# Bounds from the two-particle reduced Hamiltonian: one N=N bond and two lone pairs of trans-diazene with its N2–N3–H4 angle at 180°

trans-diazene (H₂N₂, SMILES [H]/N=N/[H], with its heavy atoms numbered from the left), with its N2–N3–H4 angle set to 180°. It lies in the xy plane. Bond lengths in Å: N2–N3 1.24. We keep 8 electrons in 6 delocalized RHF/def2-SVP orbitals, named by their main parts, and freeze the other 8. Filled in the mean field: 1 = σ(N2–N3), 2 = sp(N2) + p(N3), 3 = πz(N2–N3), 4 = sp(N2) − p(N3). Empty: 5 = πz*(N2–N3), 6 = σ*(N2–N3). Only the repulsion integrals that round to at least 30 millihartree in size are kept, and the mean field of the others is included in h.

H = Σ h_pq E_pq + ½ Σ (pq|rs) (E_pq E_rs − δ_qr E_ps), where E_pq = a†_p↑ a_q↑ + a†_p↓ a_q↓. It is defined by these rounded integrals, in units of 5 millihartree, with h_pq = h_qp and (pq|rs) = (qp|rs) = (rs|pq). Any others are zero.
h11 = −1041, h22 = −803, h33 = −805, h44 = −743, h55 = −767, h66 = −764, h12 = 9, h14 = 25, h24 = −5, h26 = −24, h35 = −4, h46 = −23
(11|11) = 166, (11|22) = 113, (11|33) = 118, (11|44) = 108, (11|55) = 118, (11|66) = 155, (22|22) = 119, (22|33) = 96, (22|44) = 94, (22|55) = 102, (22|66) = 116, (33|33) = 105, (33|44) = 94, (33|55) = 108, (33|66) = 117, (44|44) = 111, (44|55) = 101, (44|66) = 110, (55|55) = 117, (55|66) = 123, (66|66) = 158
(12|12) = 14, (13|13) = 15, (14|14) = 8, (15|15) = 7, (16|16) = 33, (24|24) = 27, (25|25) = 7, (26|26) = 11, (35|35) = 35, (36|36) = 7, (46|46) = 8, (56|56) = 9
(11|12) = −9, (11|14) = −7, (11|26) = 10, (11|46) = 6, (22|16) = 10, (22|24) = 18, (22|35) = 16, (44|14) = −6, (44|16) = −13, (44|24) = −12, (44|26) = 7, (44|35) = −14, (66|12) = −9, (66|26) = 6
(12|16) = 9, (12|24) = 12, (12|35) = 9, (13|25) = 6, (13|56) = 11, (14|35) = 6, (14|46) = −6, (15|36) = 6, (16|24) = 18, (16|26) = −8, (16|35) = 25, (24|26) = −10, (24|35) = 23, (26|35) = −9

Proved bounds are rounded outwards, and the gaps between them come from the printed numbers. Means, estimates and other approximate numbers below are rounded one at a time, so a list of them can miss its exact total in the last digit, and one that shows as zero may just be small. The bounds and gains that are used to compare choices come from unrounded coefficients, so a proof with rounded ones can differ from them. Choices that are combined are tuned again together, so their gains do not simply add.

The aim is to bound the lowest energy E of 8 electrons from below, with a proof that diagonalizes only a two-particle matrix.

## A trial state

H is small enough to diagonalize numerically, so we use the ground state and its energy to choose a short trial state, allowing up to nine configurations and 36 determinants in all. For an upper bound, mix these configurations, where |↑↓2202⟩ means a†_1↑ a†_2↓ a†_3↑ a†_3↓ a†_4↑ a†_4↓ a†_6↑ a†_6↓ acting on the vacuum, and so on:
φ1 = |222200⟩
φ2 = |220220⟩
φ3 = |↑2↑2↓↓⟩ − 2|↑2↓2↑↓⟩ + |↑2↓2↓↑⟩ + |↓2↑2↑↓⟩ − 2|↓2↑2↓↑⟩ + |↓2↓2↑↑⟩
φ4 = |022202⟩
φ5 = |2↑↑2↓↓⟩ − |2↑↓2↑↓⟩ − |2↓↑2↓↑⟩ + |2↓↓2↑↑⟩
φ6 = |202220⟩
φ7 = |020222⟩
φ8 = |202202⟩
φ9 = |↑↓2202⟩ − |↓↑2202⟩
The determinant |222200⟩ has the energy −2·1041 − 2·803 − 2·805 − 2·743 + 166 + 119 + 105 + 111 + 4·113 + 4·118 + 4·108 + 4·96 + 4·94 + 4·94 − 2·14 − 2·15 − 2·8 − 2·27 = −3919. By the Slater–Condon rules, the lower triangle of ⟨φi|H + 3919|φj⟩ is
φ1: 0
φ2: 35, 142
φ3: 150, 84, 4860
φ4: 33, 0, 84, 584
φ5: −36, −36, −42, 0, 1214
φ6: 7, 0, 0, 0, 0, 164
φ7: 0, 33, 150, 35, 0, 0, 730
φ8: 11, 0, 0, 14, −36, 9, 0, 419
φ9: 16, 0, 54, −2, −78, 0, 0, −20, 972
Take ψ = 200 φ1 − 42 φ2 − 5 φ3 − 10 φ4 + 4 φ5 − 8 φ6 + 3 φ7 − 4 φ8 − 3 φ9. Then ⟨ψ|H + 3919|ψ⟩ = −606190 and ⟨ψ|ψ⟩ = 42335, so E ≤ −3919 − 606190/42335 ≤ −3933.31.

## Putting every pair in the lowest pair state

Each of N particles belongs to N − 1 pairs, so H is the sum over all pairs of M/(N − 1), where M = h(1) + h(2) + (N − 1) v(1, 2) is Coleman's reduced Hamiltonian for two particles, and v is the repulsion. If M's lowest eigenvalue is m, then M − m is a sum of projectors on pair states, each of which contributes the square of an operator that removes a pair. There are N(N − 1)/2 pairs, so E ≥ N m/2.

Write s12 for the singlet pair state of orbitals 1 and 2, t12 for their triplets, and so on. The diagonal of M is 2 h_pp + (N − 1)(pp|pp) for s_pp, and h_pp + h_qq + (N − 1)((pp|qq) ± (pq|pq)) for s_pq and t_pq. All eigenvalues below include the off-diagonal elements too, and were bounded in exact arithmetic.

With N = 8 electrons, the diagonal is
s11 −920, s12 −955, s13 −915, s14 −972, s15 −933, s16 −489, s22 −773, s23 −936, s24 −699, s25 −807, s26 −678, s33 −875, s34 −890, s35 −571, s36 −701, s44 −709, s45 −803, s46 −681, s55 −715, s56 −607, s66 −422
t12 −1151, t13 −1125, t14 −1084, t15 −1031, t16 −951, t23 −936, t24 −1077, t25 −905, t26 −832, t34 −890, t35 −1061, t36 −799, t45 −803, t46 −793, t56 −733
Its lowest singlet and triplet eigenvalues are at least −1182.79 and −1238.44, so E ≥ −4·1238.44 = −4953.76.

The same can be done with the 4 holes. The completely filled state has the energy −2740. Holes repel each other as electrons do, and their one-particle matrix is minus the Fock matrix of that state, h′_pq = −h_pq − Σ_r (2 (pq|rr) − (pr|rq)):
h′11 = −272, h′22 = −299, h′33 = −309, h′44 = −339, h′55 = −396, h′66 = −568, h′12 = 10, h′24 = −1, h′26 = −7, h′46 = 1

With N = 4 holes, the diagonal is
s11 −46, s12 −190, s13 −182, s14 −263, s15 −293, s16 −276, s22 −241, s23 −320, s24 −275, s25 −368, s26 −486, s33 −303, s34 −366, s35 −276, s36 −505, s44 −345, s45 −432, s46 −553, s55 −441, s56 −568, s66 −662
t12 −274, t13 −272, t14 −311, t15 −335, t16 −474, t23 −320, t24 −437, t25 −410, t26 −552, t34 −366, t35 −486, t36 −547, t45 −432, t46 −601, t56 −622
Its lowest singlet and triplet eigenvalues are at least −685.22 and −633.97, so E ≥ −2740 − 2·685.22 = −4110.44.

Holes do better, so go on with holes. The bound is still about 177.1 below the upper bound.

## Limits on how the pairs can be distributed

From now on let s12 and t12 also stand for the mean numbers of hole pairs in those states, and n1 for the mean number of holes in orbital 1. Counting pairs gives 3 n1 = 2 s11 + Σ_q (s1q + t1q), over q ≠ 1. The bound lets all 6 pairs sit in one state, which fermions can't do. None of these quantities can be negative:
- 3 − Σ s, summed over all singlet states, which is half the excess of the total spin squared over its least value.
- 1 − n_p + s_pp, 2 − n_p − n_q + 2 s_pq and 6 − 3 n_p − 3 n_q + 2 t_pq, from squaring the operators that add a pair of holes (the D condition).
- n_p − 2 s_pp, n_p + s_pq − t_pq and 3 n_p − 3 s_pq − t_pq, from squaring the operators that flip a spin in p, or move a particle from p to q without or with a spin matrix (the G condition).
Subtracting any positive multiples of them from H only lowers it, and changes only the diagonal of M and a constant. Subtracting x s_pq or x t_pq lowers that element by 3x, and subtracting x n_p lowers each element by x for each of its particles in p.

Optimizing all 103 quantities together shows that they could raise the bound to about −3972.61 (computed, not proved), and we look for a short proof that comes close to that. We add a few quantities at a time, and stop when the rest would close little of the gap to the upper bound.

## Round 1

The bound so far would be reached by about these numbers of pairs, after sharing out any under 0.1 among the rest:
s11 = 0.11, s66 = 5.89
They imply n ≈ (0.07, 0.00, 0.00, 0.00, 0.00, 3.93), against (0.01, 0.01, 0.09, 0.00, 1.90, 1.98) in ψ. That puts more than two holes in orbital 6. By itself a quantity can help only if it is negative for these numbers, and it can be used most heavily if it is nearly zero in ψ. Each table has a selection of the quantities not yet subtracted. Of those that are clearly negative, it has up to seven that are most negative compared with their effect on M, and any with Σ s. Of those that are clearly positive, it has the one that is smallest in ψ. The last column is what each quantity would add alone, with the best multiples (computed, not proved).

| quantity | for these numbers | in ψ | gain |
| --- | --- | --- | --- |
| 3 − Σ s | −3.00 | 0.00 | 51.2 |
| n6 − 2 s66 | −7.85 | 0.01 | 81.6 |
| n1 + s15 − t15 | 0.07 | 0.00 | 0.0 |
| 6 − 3 n1 − 3 n6 + 2 t16 | −6.00 | 0.01 | 101.1 |
| 6 − 3 n2 − 3 n6 + 2 t26 | −5.78 | 0.04 | 99.2 |
| 6 − 3 n3 − 3 n6 + 2 t36 | −5.78 | 0.04 | 101.8 |
| 6 − 3 n4 − 3 n6 + 2 t46 | −5.78 | 0.05 | 70.4 |
| 6 − 3 n5 − 3 n6 + 2 t56 | −5.78 | 0.01 | 49.3 |

Optimizing these together, and leaving out those that add little, leads us to subtract
19.2(6 − 3 n3 − 3 n6 + 2 t36)

This leaves the constant 115.2 to pay, and the diagonal of M becomes
s11 −46, s12 −190, s13 −124.4, s14 −263, s15 −293, s16 −218.4, s22 −241, s23 −262.4, s24 −275, s25 −368, s26 −428.4, s33 −187.8, s34 −308.4, s35 −218.4, s36 −389.8, s44 −345, s45 −432, s46 −495.4, s55 −441, s56 −510.4, s66 −546.8
t12 −274, t13 −214.4, t14 −311, t15 −335, t16 −416.4, t23 −262.4, t24 −437, t25 −410, t26 −494.4, t34 −308.4, t35 −428.4, t36 −547, t45 −432, t46 −543.4, t56 −564.4
Its lowest singlet and triplet eigenvalues are at least −576.63 and −576.74, so E ≥ −2740 − 2·576.74 − 115.2 = −4008.68.

## Round 2

The bound so far would be reached by about these numbers of pairs, after sharing out any under 0.1 among the rest:
s66 = 0.14, t13 = 0.15, t56 = 5.71
They imply n ≈ (0.05, 0.00, 0.05, 0.00, 1.90, 2.00).

| quantity | for these numbers | in ψ | gain |
| --- | --- | --- | --- |
| 3 − Σ s | 2.86 | 0.00 | 0.0 |
| 1 − n5 + s55 | −0.90 | 0.04 | 4.4 |
| 1 − n6 + s66 | −0.86 | 0.00 | 3.7 |
| n1 + s13 − t13 | −0.10 | 0.02 | 3.2 |
| n3 + s13 − t13 | −0.10 | 0.10 | 0.2 |
| 2 − n5 − n6 + 2 s56 | −1.90 | 0.01 | 13.1 |
| n5 + s56 − t56 | −3.81 | 0.02 | 12.6 |
| n6 + s56 − t56 | −3.71 | 0.10 | 5.6 |

Optimizing these together with the ones subtracted earlier, and leaving out those that add little, leads us to subtract, in all,
21(6 − 3 n3 − 3 n6 + 2 t36) + 4.4(2 − n5 − n6 + 2 s56) + 3.2(n5 + s56 − t56)

This leaves the constant 134.8 to pay, and the diagonal of M becomes
s11 −46, s12 −190, s13 −119, s14 −263, s15 −291.8, s16 −208.6, s22 −241, s23 −257, s24 −275, s25 −366.8, s26 −418.6, s33 −177, s34 −303, s35 −211.8, s36 −374.6, s44 −345, s45 −430.8, s46 −485.6, s55 −438.6, s56 −535.4, s66 −527.2
t12 −274, t13 −209, t14 −311, t15 −333.8, t16 −406.6, t23 −257, t24 −437, t25 −408.8, t26 −484.6, t34 −303, t35 −421.8, t36 −542.6, t45 −430.8, t46 −533.6, t56 −543.8
Its lowest singlet and triplet eigenvalues are at least −558.75 and −558.92, so E ≥ −2740 − 2·558.92 − 134.8 = −3992.64.

## Round 3

The bound so far would be reached by about these numbers of pairs, after sharing out any under 0.1 among the rest:
s56 = 0.68, s66 = 2.02, t25 = 0.12, t36 = 1.64, t56 = 1.54
They imply n ≈ (0.00, 0.04, 0.55, 0.00, 0.78, 2.63).

| quantity | for these numbers | in ψ | gain |
| --- | --- | --- | --- |
| 3 − Σ s | 0.30 | 0.00 | 0.0 |
| n6 − 2 s66 | −1.41 | 0.01 | 3.9 |
| 6 − 3 n1 − 3 n6 + 2 t16 | −1.90 | 0.01 | 10.6 |
| 6 − 3 n2 − 3 n6 + 2 t26 | −2.02 | 0.04 | 9.5 |
| 2 − n3 − n6 + 2 s36 | −1.18 | 0.01 | 10.9 |
| n3 + s36 − t36 | −1.09 | 0.00 | 9.6 |
| 6 − 3 n4 − 3 n6 + 2 t46 | −1.90 | 0.05 | 4.8 |
| 3 n5 − 3 s56 − t56 | −1.24 | 0.02 | 8.3 |

Optimizing these together with the ones subtracted earlier, and leaving out those that add little, leads us to subtract, in all,
7.5(6 − 3 n1 − 3 n6 + 2 t16) + 15.8(2 − n3 − n6 + 2 s36) + 16.5(6 − 3 n3 − 3 n6 + 2 t36) + 9.6(n5 + s56 − t56) + 2.4(3 n5 − 3 s56 − t56)

This leaves the constant 175.6 to pay, and the diagonal of M becomes
s11 −1, s12 −167.5, s13 −94.2, s14 −240.5, s15 −287.3, s16 −165.7, s22 −241, s23 −254.7, s24 −275, s25 −384.8, s26 −398.2, s33 −172.4, s34 −300.7, s35 −227.5, s36 −446.7, s44 −345, s45 −448.8, s46 −465.2, s55 −474.6, s56 −504.2, s66 −486.4
t12 −251.5, t13 −184.2, t14 −288.5, t15 −329.3, t16 −408.7, t23 −254.7, t24 −437, t25 −426.8, t26 −464.2, t34 −300.7, t35 −437.5, t36 −492.9, t45 −448.8, t46 −513.2, t56 −515
Its lowest singlet and triplet eigenvalues are at least −529.18 and −529.19, so E ≥ −2740 − 2·529.19 − 175.6 = −3973.98.

## Where the slack is

As we saw, all the quantities together give about −3972.61. They only change the diagonal of M. The full D, Q and G conditions, whose squares also mix different orbitals, would give about −3934.73 with the same limit on the spin (both computed, not proved).

The lower bound is at most 40.67 below the upper bound. Evaluating each nonnegative part in ψ shows where that slack lies.

| part | slack |
| --- | --- |
| 7.5(6 − 3 n1 − 3 n6 + 2 t16) | 0.09 |
| 15.8(2 − n3 − n6 + 2 s36) | 0.11 |
| 16.5(6 − 3 n3 − 3 n6 + 2 t36) | 0.58 |
| 9.6(n5 + s56 − t56) | 0.17 |
| 2.4(3 n5 − 3 s56 − t56) | 0.06 |
| the pairs above the lowest eigenvalue of M | 39.65 |
| rounding of the total and of the rows above | 0.01 |

## Result

So −3973.98 ≤ E ≤ −3933.31 is proved for this Hamiltonian. The window is 40.67 wide (about 203 millihartree). Diagonalizing in floating point gives E ≈ −3933.82, which isn't part of the proof.

# The same method for one N=N bond and two lone pairs of trans-diazene with its N2–N3–H4 angle at 155°

trans-diazene (H₂N₂, SMILES [H]/N=N/[H], with its heavy atoms numbered from the left), with its N2–N3–H4 angle set to 155°. Bond lengths in Å: N2–N3 1.23. We keep 8 electrons in 6 delocalized RHF/def2-SVP orbitals, named by their main parts, and freeze the other 8. Filled in the mean field: 1 = σ(N2–N3), 2 = sp(N2) − sp(N3), 3 = π(N2–N3), 4 = sp(N2) + sp(N3). Empty: 5 = π*(N2–N3), 6 = σ*(N2–N3). Only the repulsion integrals that round to at least 20 millihartree in size are kept, and the mean field of the others is included in h.

H = Σ h_pq E_pq + ½ Σ (pq|rs) (E_pq E_rs − δ_qr E_ps), where E_pq = a†_p↑ a_q↑ + a†_p↓ a_q↓. It is defined by these rounded integrals, in units of 5 millihartree, with h_pq = h_qp and (pq|rs) = (qp|rs) = (rs|pq). Any others are zero.
h11 = −1038, h22 = −800, h33 = −795, h44 = −740, h55 = −762, h66 = −759, h12 = 15, h14 = 37, h24 = −2, h26 = −42, h35 = −3, h46 = 4
(11|11) = 166, (11|22) = 111, (11|33) = 118, (11|44) = 107, (11|55) = 118, (11|66) = 155, (22|22) = 113, (22|33) = 96, (22|44) = 101, (22|55) = 102, (22|66) = 114, (33|33) = 105, (33|44) = 93, (33|55) = 108, (33|66) = 117, (44|44) = 108, (44|55) = 101, (44|66) = 110, (55|55) = 117, (55|66) = 122, (66|66) = 157
(12|12) = 14, (13|13) = 16, (14|14) = 7, (15|15) = 7, (16|16) = 33, (23|23) = 6, (24|24) = 36, (25|25) = 9, (26|26) = 8, (34|34) = 4, (35|35) = 35, (36|36) = 7, (45|45) = 5, (46|46) = 10, (56|56) = 9
(11|12) = −6, (11|14) = −13, (11|26) = 12, (22|16) = 7, (22|24) = 13, (22|35) = 11, (22|46) = −6, (33|14) = −5, (33|26) = 6, (44|12) = −5, (44|16) = −9, (44|24) = −11, (44|26) = 4, (44|35) = −9, (55|14) = −4, (55|26) = 5, (66|12) = −5, (66|14) = −11, (66|26) = 8
(12|16) = 10, (12|24) = 14, (12|35) = 10, (13|25) = 7, (13|56) = 11, (14|46) = −4, (15|23) = 4, (15|36) = 6, (16|24) = 20, (16|26) = −4, (16|35) = 25, (16|46) = −9, (23|45) = 5, (24|26) = −7, (24|35) = 27, (24|46) = −8, (25|34) = 5, (25|56) = 4, (26|35) = −5, (35|46) = −9

The aim is to bound the lowest energy E of 8 electrons from below, with a proof that diagonalizes only a two-particle matrix.

## A trial state

H is small enough to diagonalize numerically, so we use the ground state and its energy to choose a short trial state, allowing up to nine configurations and 36 determinants in all. For an upper bound, mix these configurations, where |↑22↓02⟩ means a†_1↑ a†_2↑ a†_2↓ a†_3↑ a†_3↓ a†_4↓ a†_6↑ a†_6↓ acting on the vacuum, and so on:
φ1 = |222200⟩
φ2 = |220220⟩
φ3 = |↑2↑2↓↓⟩ − 2|↑2↓2↑↓⟩ + |↑2↓2↓↑⟩ + |↓2↑2↑↓⟩ − 2|↓2↑2↓↑⟩ + |↓2↓2↑↑⟩
φ4 = |022202⟩
φ5 = |22↑↑↓↓⟩ − |22↑↓↓↑⟩ − |22↓↑↑↓⟩ + |22↓↓↑↑⟩
φ6 = |202220⟩
φ7 = |↑22↓02⟩ − |↓22↑02⟩
φ8 = |222002⟩
φ9 = |020222⟩
The determinant |222200⟩ has the energy −2·1038 − 2·800 − 2·795 − 2·740 + 166 + 113 + 105 + 108 + 4·111 + 4·118 + 4·107 + 4·96 + 4·101 + 4·93 − 2·14 − 2·16 − 2·7 − 2·6 − 2·36 − 2·4 = −3916. By the Slater–Condon rules, the lower triangle of ⟨φi|H + 3916|φj⟩ is
φ1: 0
φ2: 35, 144
φ3: 150, 84, 4926
φ4: 33, 0, 84, 593
φ5: 36, 36, 48, 0, 1050
φ6: 9, 6, 0, 0, 0, 174
φ7: 18, 0, 54, 0, 78, 0, 896
φ8: 10, 0, 0, 7, 36, 0, −26, 349
φ9: 0, 33, 150, 35, 0, 0, 0, 0, 735
Take ψ = 200 φ1 − 41 φ2 − 5 φ3 − 10 φ4 − 5 φ5 − 8 φ6 − 3 φ7 − 5 φ8 + 3 φ9. Then ⟨ψ|H + 3916|ψ⟩ = −608198 and ⟨ψ|ψ⟩ = 42297, so E ≤ −3916 − 608198/42297 ≤ −3930.37.

## Putting every pair in the lowest pair state

All eigenvalues below include the off-diagonal elements too, and were bounded in exact arithmetic.

With N = 8 electrons, the diagonal is
s11 −914, s12 −963, s13 −895, s14 −980, s15 −925, s16 −481, s22 −809, s23 −881, s24 −581, s25 −785, s26 −705, s33 −855, s34 −856, s35 −556, s36 −686, s44 −724, s45 −760, s46 −659, s55 −705, s56 −604, s66 −419
t12 −1159, t13 −1119, t14 −1078, t15 −1023, t16 −943, t23 −965, t24 −1085, t25 −911, t26 −817, t34 −912, t35 −1046, t36 −784, t45 −830, t46 −799, t56 −730
Its lowest singlet and triplet eigenvalues are at least −1211.31 and −1231.49, so E ≥ −4·1231.49 = −4925.96.

The same can be done with the 4 holes. The completely filled state has the energy −2742. Holes repel each other as electrons do, and their one-particle matrix is minus the Fock matrix of that state, h′_pq = −h_pq − Σ_r (2 (pq|rr) − (pr|rq)):
h′11 = −269, h′22 = −288, h′33 = −306, h′44 = −330, h′55 = −392, h′66 = −567, h′12 = 7, h′14 = 21, h′26 = −14, h′35 = −1, h′46 = 1

With N = 4 holes, the diagonal is
s11 −40, s12 −182, s13 −173, s14 −257, s15 −286, s16 −272, s22 −237, s23 −288, s24 −207, s25 −347, s26 −489, s33 −297, s34 −345, s35 −269, s36 −501, s44 −336, s45 −404, s46 −537, s55 −433, s56 −566, s66 −663
t12 −266, t13 −269, t14 −299, t15 −328, t16 −470, t23 −324, t24 −423, t25 −401, t26 −537, t34 −369, t35 −479, t36 −543, t45 −434, t46 −597, t56 −620
Its lowest singlet and triplet eigenvalues are at least −687.75 and −632.89, so E ≥ −2742 − 2·687.75 = −4117.5.

Holes do better, so go on with holes. The bound is still about 187.1 below the upper bound.

## Limits on how the pairs can be distributed

From now on let s12 and t12 also stand for the mean numbers of hole pairs in those states, and n1 for the mean number of holes in orbital 1. Counting pairs gives 3 n1 = 2 s11 + Σ_q (s1q + t1q), over q ≠ 1. None of these quantities can be negative:
- 3 − Σ s, summed over all singlet states, which is half the excess of the total spin squared over its least value.
- 1 − n_p + s_pp, 2 − n_p − n_q + 2 s_pq and 6 − 3 n_p − 3 n_q + 2 t_pq, from squaring the operators that add a pair of holes (the D condition).
- n_p − 2 s_pp, n_p + s_pq − t_pq and 3 n_p − 3 s_pq − t_pq, from squaring the operators that flip a spin in p, or move a particle from p to q without or with a spin matrix (the G condition).
Subtracting x s_pq or x t_pq lowers that element by 3x, and subtracting x n_p lowers each element by x for each of its particles in p.

Optimizing all 103 quantities together shows that they could raise the bound to about −3969.92 (computed, not proved), and we look for a short proof that comes close to that.

## Round 1

The bound so far would be reached by about these numbers of pairs, after sharing out any under 0.1 among the rest:
s11 = 0.11, s66 = 5.89
They imply n ≈ (0.07, 0.00, 0.00, 0.00, 0.00, 3.93), against (0.01, 0.00, 0.09, 0.00, 1.91, 1.98) in ψ. That puts more than two holes in orbital 6. The last column is what each quantity would add alone, with the best multiples (computed, not proved).

| quantity | for these numbers | in ψ | gain |
| --- | --- | --- | --- |
| 3 − Σ s | −3.00 | 0.00 | 54.9 |
| n6 − 2 s66 | −7.85 | 0.01 | 87.3 |
| n1 + s15 − t15 | 0.07 | 0.00 | 0.0 |
| 6 − 3 n1 − 3 n6 + 2 t16 | −6.00 | 0.02 | 107.9 |
| 6 − 3 n2 − 3 n6 + 2 t26 | −5.78 | 0.05 | 104.8 |
| 6 − 3 n3 − 3 n6 + 2 t36 | −5.78 | 0.04 | 109.4 |
| 6 − 3 n4 − 3 n6 + 2 t46 | −5.78 | 0.04 | 73.9 |
| 6 − 3 n5 − 3 n6 + 2 t56 | −5.78 | 0.01 | 52.2 |

Optimizing these together, and leaving out those that add little, leads us to subtract
21(6 − 3 n3 − 3 n6 + 2 t36)

This leaves the constant 126 to pay, and the diagonal of M becomes
s11 −40, s12 −182, s13 −110, s14 −257, s15 −286, s16 −209, s22 −237, s23 −225, s24 −207, s25 −347, s26 −426, s33 −171, s34 −282, s35 −206, s36 −375, s44 −336, s45 −404, s46 −474, s55 −433, s56 −503, s66 −537
t12 −266, t13 −206, t14 −299, t15 −328, t16 −407, t23 −261, t24 −423, t25 −401, t26 −474, t34 −306, t35 −416, t36 −543, t45 −434, t46 −534, t56 −557
Its lowest singlet and triplet eigenvalues are at least −570.03 and −570.03, so E ≥ −2742 − 2·570.03 − 126 = −4008.06.

## Round 2

The bound so far would be reached by about these numbers of pairs, after sharing out any under 0.1 among the rest:
t13 = 0.15, t56 = 5.85
They imply n ≈ (0.05, 0.00, 0.05, 0.00, 1.95, 1.95).

| quantity | for these numbers | in ψ | gain |
| --- | --- | --- | --- |
| 3 − Σ s | 3.00 | 0.00 | 0.0 |
| 1 − n5 + s55 | −0.95 | 0.04 | 3.1 |
| 1 − n6 + s66 | −0.95 | 0.00 | 2.6 |
| n1 + s13 − t13 | −0.10 | 0.02 | 2.4 |
| n3 + s13 − t13 | −0.10 | 0.09 | 0.2 |
| 2 − n5 − n6 + 2 s56 | −1.90 | 0.01 | 12.8 |
| n5 + s56 − t56 | −3.90 | 0.02 | 7.8 |
| n6 + s56 − t56 | −3.90 | 0.09 | 3.8 |

Optimizing these together with the ones subtracted earlier, and leaving out those that add little, leads us to subtract, in all,
21.6(6 − 3 n3 − 3 n6 + 2 t36) + 6.4(2 − n5 − n6 + 2 s56) + 0.9(n5 + s56 − t56)

This leaves the constant 142.4 to pay, and the diagonal of M becomes
s11 −40, s12 −182, s13 −108.2, s14 −257, s15 −280.5, s16 −200.8, s22 −237, s23 −223.2, s24 −207, s25 −341.5, s26 −417.8, s33 −167.4, s34 −280.2, s35 −198.7, s36 −365, s44 −336, s45 −398.5, s46 −465.8, s55 −422, s56 −530.4, s66 −520.6
t12 −266, t13 −204.2, t14 −299, t15 −322.5, t16 −398.8, t23 −259.2, t24 −423, t25 −395.5, t26 −465.8, t34 −304.2, t35 −408.7, t36 −536.6, t45 −428.5, t46 −525.8, t56 −540.6
Its lowest singlet and triplet eigenvalues are at least −555.12 and −555.04, so E ≥ −2742 − 2·555.12 − 142.4 = −3994.64.

## Round 3

The bound so far would be reached by about these numbers of pairs, after sharing out any under 0.1 among the rest:
s56 = 0.68, s66 = 2.13, t36 = 1.68, t56 = 1.51
They imply n ≈ (0.00, 0.00, 0.56, 0.00, 0.73, 2.71).

| quantity | for these numbers | in ψ | gain |
| --- | --- | --- | --- |
| 3 − Σ s | 0.19 | 0.00 | 0.0 |
| n6 − 2 s66 | −1.55 | 0.01 | 5.5 |
| 6 − 3 n1 − 3 n6 + 2 t16 | −2.13 | 0.02 | 12.8 |
| 6 − 3 n2 − 3 n6 + 2 t26 | −2.13 | 0.05 | 11.4 |
| 2 − n3 − n6 + 2 s36 | −1.27 | 0.01 | 13.7 |
| n3 + s36 − t36 | −1.12 | 0.00 | 12.2 |
| 6 − 3 n4 − 3 n6 + 2 t46 | −2.13 | 0.04 | 5.4 |
| 3 n5 − 3 s56 − t56 | −1.36 | 0.03 | 6.9 |

Optimizing these together with the ones subtracted earlier, and leaving out those that add little, leads us to subtract, in all,
16(6 − 3 n1 − 3 n6 + 2 t16) + 14(6 − 3 n3 − 3 n6 + 2 t36) + 9.7(n5 + s56 − t56) + 2.8(3 n5 − 3 s56 − t56)

This leaves the constant 180 to pay, and the diagonal of M becomes
s11 56, s12 −134, s13 −83, s14 −209, s15 −256.1, s16 −134, s22 −237, s23 −246, s24 −207, s25 −365.1, s26 −399, s33 −213, s34 −303, s35 −245.1, s36 −369, s44 −336, s45 −422.1, s46 −447, s55 −469.2, s56 −498, s66 −483
t12 −218, t13 −179, t14 −251, t15 −298.1, t16 −428, t23 −282, t24 −423, t25 −419.1, t26 −447, t34 −327, t35 −455.1, t36 −495, t45 −452.1, t46 −507, t56 −510.6
Its lowest singlet and triplet eigenvalues are at least −525.29 and −525.24, so E ≥ −2742 − 2·525.29 − 180 = −3972.58.

## Where the slack is

As we saw, all the quantities together give about −3969.92. They only change the diagonal of M. The full D, Q and G conditions, whose squares also mix different orbitals, would give about −3931.95 with the same limit on the spin (both computed, not proved).

The lower bound is at most 42.21 below the upper bound.

| part | slack |
| --- | --- |
| 16(6 − 3 n1 − 3 n6 + 2 t16) | 0.25 |
| 14(6 − 3 n3 − 3 n6 + 2 t36) | 0.53 |
| 9.7(n5 + s56 − t56) | 0.18 |
| 2.8(3 n5 − 3 s56 − t56) | 0.08 |
| the pairs above the lowest eigenvalue of M | 41.16 |
| rounding of the total and of the rows above | 0.01 |

## Result

So −3972.58 ≤ E ≤ −3930.37 is proved for this Hamiltonian. The window is 42.21 wide (about 211 millihartree). Diagonalizing in floating point gives E ≈ −3931.11, which isn't part of the proof.